Inner projections for two electrons on a sphere around a magnetic monopole

Two electrons on a sphere that is pierced evenly by four flux quanta have H = ½(π₁² + π₂²) + V, with V = 2/r along the chord r, for unit radius. For a radius of 2 bohr the energy is E/4 hartree. The π are kinetic momenta, every Landau level is kept, and there is no Zeeman term. E is the third level with total angular momentum 0, whose states are spatially symmetric.

Bounds are rounded outwards (lower ones down, upper ones up). Gaps come from the printed numbers.

Write the state as f(r) times the free state in the lowest Landau level. On f, H = 2 + K + V, and means ⟨…⟩ have the weight r⁹ on [0, 2]. Here Krᵏ = ¼k(k + 10) rᵏ − k(k + 8) rᵏ⁻², so Kr = −9/r + (11/4)r, Kr² = −20 + 6r² and Kr³ = −33r + (39/4)r³. Its levels are 0, 6, 14, 24, 36, … ⟨Krᵏ⟩ = 0 and ⟨r⟩ = 20/11 give ⟨r⁻¹⟩ = 5/9, ⟨r²⟩ = 10/3, ⟨r³⟩ = 80/13, ⟨r⁴⟩ = 80/7, ⟨r⁵⟩ = 64/3, ⟨r⁶⟩ = 40, ⟨r⁷⟩ = 1280/17, ⟨r⁸⟩ = 1280/9 and ⟨r⁹⟩ = 5120/19.

Schwarz's inequality gives V ≥ |g⟩⟨g|/⟨g²/V⟩ for any g. Choosing g = (K − ε)f makes this weaker repulsion solvable: it lifts as many of K's levels above ε as the quadratic form G = ⟨fg⟩ + ⟨g²/V⟩ has negative directions. Try f = 1 − (7/10)r² + (7/60)r⁴, with Kf = 14 − (49/5)r² + (49/30)r⁴ and 1/V = r/2:
⟨f²⟩ = ⟨1 − (7/5)r² + (217/300)r⁴ − (49/300)r⁶ + (49/3600)r⁸⟩ = 1 − 14/3 + 124/15 − 98/15 + 784/405 = 1/405
⟨rf²⟩ = ⟨r − (7/5)r³ + (217/300)r⁵ − (49/300)r⁷ + (49/3600)r⁹⟩ = 20/11 − 112/13 + 3472/225 − 3136/255 + 3136/855 = 12836/3464175.
So G = (6418/3464175)(ε − 14)² − (1/405)(ε − 14), negative from 14.000 to 15.333. Hence E − 2 ≥ 15.332.

At ε = 15.343, one of three levels must be lifted:
f = 1 + 9.1562r − 11.78r² + 3.5132r³
g = −82.4058/r + 220.257 − 231.2396266r + 110.06054r² − 19.6493276r³
⟨fg⟩ ≈ −0.068950
⟨g²/V⟩ ≈ 0.068778.
G ≈ −0.000172 < 0, so E − 2 ≥ 15.343. Bazley's projection on 3, 4, 8, 16 and 32 of K's eigenfunctions gives 15.373, 15.4253, 15.433008, 15.43306359 and 15.433063860.

Building f from the first n of 1, r, r², …, with Rayleigh–Ritz in the same, encloses E − 2. Gaps are relative to V's shift of this level, about 1.43.
n | lower | upper | gap | time
6 | 15.433063805 | 15.433063864 | 4.1×10⁻⁶% | 20 ms
8 | 15.43306386160 | 15.43306386161 | 7.0×10⁻¹⁰% | 40 ms
So 17.43306386160 ≤ E ≤ 17.43306386161.